Sturmian bounds for He₂H₆⁹⁺ as a piece of the triangular lattice

Nuclei 1–8, of charges 2, 1, 1, 1, 1, 1, 1, 2, are fixed in the xy plane at (0,2), (1,1), (2,0), (2,2), (4,0), (4,2), (5,1) and (6,2), with x in units of 0.6 and y in units of 0.6√3. An electron in ℝ³, at distances r₁, …, r₈ from them, has H = −½Δ − 2/r₁ − 1/r₂ − … − 1/r₇ − 2/r₈ in atomic units. We enclose its ground energy E.

Bounds are rounded outwards (lower ones down, upper ones up), and the ratios Mv/v up for E's lower bound and down for its upper one. Gaps and percentages of −E come from the printed bounds.

The point group C₂v makes the sites within {1,8}, {2,7}, {3,5} and {4,6} equivalent. The table gives the distances Rᵢⱼ, the potential of the other charges Zⱼ, and ⟨H⟩ (rounded up) in each nucleus's own 1s orbital. Distances, overlaps and matrices are shown rounded, but used unrounded.
site | to 1 | to 2 | to 3 | to 4 | to 5 | to 6 | to 7 | to 8 | Σ Zⱼ/Rᵢⱼ | 1s energy
1 | 0 | 1.2 | 2.4 | 1.2 | 3.17 | 2.4 | 3.17 | 3.6 | 3.69 | −5.63
2 | 1.2 | 0 | 1.2 | 1.2 | 2.08 | 2.08 | 2.4 | 3.17 | 5.34 | −5.11
3 | 2.4 | 1.2 | 0 | 2.08 | 1.2 | 2.4 | 2.08 | 3.17 | 4.51 | −4.59
4 | 1.2 | 1.2 | 2.08 | 0 | 2.4 | 1.2 | 2.08 | 2.4 | 5.55 | −5.29
Site 1 gives E ≤ −5.63, and merging all 10 units of charge gives E ≥ −50.

In the inner product of −½Δ + k²/2, k/rᵢ = Σₙ Pᵢₙ/n, where Pᵢₙ projects on the n² Sturmians of shell n about site i (hydrogen orbitals, all with exponent k). So H ≥ −k²/2 exactly when K = Σ ZᵢPᵢₙ/n is at most k (Birman–Schwinger). Past shell N, replacing 1/n by 1/(N+1) raises K and gives a lower bound on E, while replacing it by 0 gives an upper bound. As Σₙ Pᵢₙ = 1, either leaves a finite matrix.

For N = 1, K ≤ 5 + ½Σ ZᵢPᵢ₁, and that sum's nonzero eigenvalues are those of Mᵢⱼ = S(Rᵢⱼ)Zⱼ, with the overlap S(R) = (1+kR)e^(−kR). For a positive v, the top one lies between the least and greatest (Mv)ᵢ/vᵢ (Collatz–Wielandt). At k = 6.1, S(1.2) = 0.0055 and the rest are under 0.0005. With v = 1 the greatest ratio is 2.012. So K ≤ 5 + 2.012/2 ≤ 6.1, and E ≥ −18.605.
For the upper bound, K ≥ Σ ZᵢPᵢ₁. At k = 2.3, S(1.2) = 0.238, S(2.08) = 0.049, S(2.4) = 0.026, S(3.17) = 0.0056 and S(3.6) = 0.0024. Here are M, with its columns summed over equivalent sites, and a v:
M | 1,8 | 2,7 | 3,5 | 4,6 | v | Mv/v
1 | 2.005 | 0.244 | 0.032 | 0.264 | 11 | 2.311
2 | 0.487 | 1.026 | 0.286 | 0.286 | 6 | 2.348
3 | 0.063 | 0.286 | 1.238 | 0.075 | 2 | 2.707
4 | 0.528 | 0.286 | 0.075 | 1.238 | 7 | 2.334
So K reaches 2.311 ≥ 2.3, and E ≤ −2.645.

More shells, with k tuned, give these bounds in interval arithmetic. Only functions invariant under C₂v are needed, as the ground state is positive.
N | functions | tail 10/(N+1) | lower | upper | gap/(−E) | time
1 | 4 | 5 | −18.1 | −2.6 | 246% | 30 ms
2 | 16 | 10/3 | −11.0 | −3.6 | 117% | 20 ms
3 | 40 | 5/2 | −8.28 | −4.64 | 58% | 20 ms
4 | 80 | 2 | −7.14 | −5.39 | 28% | 30 ms
6 | 224 | 10/7 | −6.46 | −6.08 | 6.0% | 80 ms
8 | 480 | 10/9 | −6.37 | −6.24 | 2.1% | 0.2 s
12 | 1456 | 10/13 | −6.328 | −6.294 | 0.54% | 2.3 s
13 | 1820 | 5/7 | −6.325 | −6.298 | 0.43% | 4.0 s
From N = 8 to 13 the gap falls like N^−3.2. The upper bound passes site 1's −5.63 by N = 6. An uncertified Ritz calculation in 398 Gaussians gives −6.314.

A cut only misprices the weight beyond it. Here, uncertified, are the N = 13 trial state's weights ⟨Pᵢₙ⟩ in percent, the Gaussians' ⟨1/rᵢ⟩ = −∂E/∂Zᵢ, and the same derivative of the N = 2 lower bound.
site | n=1 | 2 | 3 | 4 | 5 | 6 | n>6 | ⟨1/rᵢ⟩ | at N=2
1 | 13.5 | 13.6 | 15.4 | 14.0 | 11.6 | 11.2 | 20.7 | 0.782 | 3.07
2 | 10.3 | 20.2 | 21.9 | 15.0 | 12.5 | 9.2 | 10.9 | 0.780 | 1.55
3 | 1.5 | 6.0 | 15.7 | 25.1 | 23.8 | 13.7 | 14.2 | 0.522 | 1.54
4 | 17.3 | 25.6 | 24.2 | 15.5 | 10.0 | 3.1 | 4.3 | 0.953 | 1.55
So ⟨−½Δ⟩ ≈ −6.314 + 4×0.782 + 2×0.780 + 2×0.522 + 2×0.953 ≈ 1.3. Cutting only some sites from 8 shells to 2 drops the lower bound from −6.361 to −7.313 for {1,8} (15% of −E), −7.065 for {3,5} (11%), −6.799 for {2,7} (7.0%) and −6.693 for {4,6} (5.3%).